Rotating before bounding: a compass model in a field on a square

Each site has a spin ½ with Pauli matrices X, Y, Z, and a string is a product of these. Enclose the lowest eigenvalue E₀ of
  H = −2Z₁Z₂ − X₁X₄ − 2X₂X₃ − 2Z₃Z₄ − Y₁ − Y₂ − Y₃ − Y₄

Bounds, including intermediate ones, are rounded outwards (lower ones down, upper ones up). Percentages come from the rounded numbers as printed.

A sum Σ aP of mutually anticommuting strings squares to Σ a², so it is at least −√(Σ a²). Splitting the terms into such groups,
  −2Z₁Z₂ − Y₂ − 2X₂X₃ ≥ −√(4 + 1 + 4) = −3
  −X₁X₄ − 2Z₃Z₄ − Y₄ ≥ −√(1 + 4 + 1) = −√6
  −Y₁ − Y₃ ≥ −2 (term by term)
and E₀ ≥ −5 − √6 ≥ −7.4495.

A unitary U = exp(iθG/2) keeps the spectrum but changes this bound, so G and θ can be chosen to improve it. A string P that anticommutes with G becomes U†PU = cP + i·sPG, where c = cos θ and s = sin θ. G = X₁Z₂ with c = 0.96, s = 0.28 sends
  −2Z₁Z₂ → −1.92Z₁Z₂ + 0.56Y₁, −2X₂X₃ → −1.92X₂X₃ − 0.56X₁Y₂X₃, −Y₁ → −0.96Y₁ − 0.28Z₁Z₂, −Y₂ → −0.96Y₂ + 0.28X₁X₂
and gives H′ = −2.2Z₁Z₂ − 0.4Y₁ − X₁X₄ − 1.92X₂X₃ − 0.56X₁Y₂X₃ − 2Z₃Z₄ − 0.96Y₂ + 0.28X₁X₂ − Y₃ − Y₄.
G = X₃Z₄ with c = 0.96, s = 0.28 sends
  −X₁X₄ → −0.96X₁X₄ − 0.28X₁X₃Y₄, −2Z₃Z₄ → −1.92Z₃Z₄ + 0.56Y₃, −Y₃ → −0.96Y₃ − 0.28Z₃Z₄, −Y₄ → −0.96Y₄ + 0.28X₃X₄
and gives H″ = −2.2Z₁Z₂ − 0.4Y₁ − 0.96X₁X₄ − 0.28X₁X₃Y₄ − 1.92X₂X₃ − 0.56X₁Y₂X₃ − 2.2Z₃Z₄ − 0.4Y₃ − 0.96Y₂ + 0.28X₁X₂ − 0.96Y₄ + 0.28X₃X₄.

Grouping again,
  −0.4Y₁ + 0.28X₁X₂ − 0.56X₁Y₂X₃ ≥ −0.743
  −2.2Z₁Z₂ − 0.96Y₂ − 1.92X₂X₃ ≥ −3.074
  −0.4Y₃ + 0.28X₃X₄ − 0.28X₁X₃Y₄ ≥ −0.563
  −0.96X₁X₄ − 2.2Z₃Z₄ − 0.96Y₄ ≥ −2.586
so E₀ ≥ −6.966.

For an upper bound, use the original H and start from the state with Y₁ = Y₂ = Y₃ = Y₄ = 1. Apply U in turn for
  G = Z₁X₂, c₁ = 21/29, s₁ = −20/29
  G = Z₃X₄, c₂ = 21/29, s₂ = −20/29
  G = X₂Z₃, c₃ = 15/17, s₃ = 8/17
  G = X₁Z₄, c₄ = 15/17, s₄ = 8/17
Only products of the fixed strings have nonzero means in the starting state, so ⟨Z₁Z₂⟩ = −s₁c₃c₄ − s₂s₃s₄ = 20/29, ⟨X₁X₄⟩ = c₂s₄ = 168/493, ⟨X₂X₃⟩ = c₂s₃ = 168/493, ⟨Z₃Z₄⟩ = −s₂ = 20/29, ⟨Y₁⟩ = c₁c₄ = 315/493, ⟨Y₂⟩ = c₁c₃ = 315/493, ⟨Y₃⟩ = c₂c₃ = 315/493, ⟨Y₄⟩ = c₂c₄ = 315/493. This gives ⟨H⟩ = −2·(20/29) − 168/493 − 2·(168/493) − 2·(20/29) − 315/493 − 315/493 − 315/493 − 315/493 = −3124/493 ≤ −6.3367.

Hence −6.966 ≤ E₀ ≤ −6.3367, a gap of 9.9% of the trial energy's depth below the spectrum's mean (at 0). Numerically (uncertified) E₀ ≈ −6.4340, so the lower bound has 85% of the slack.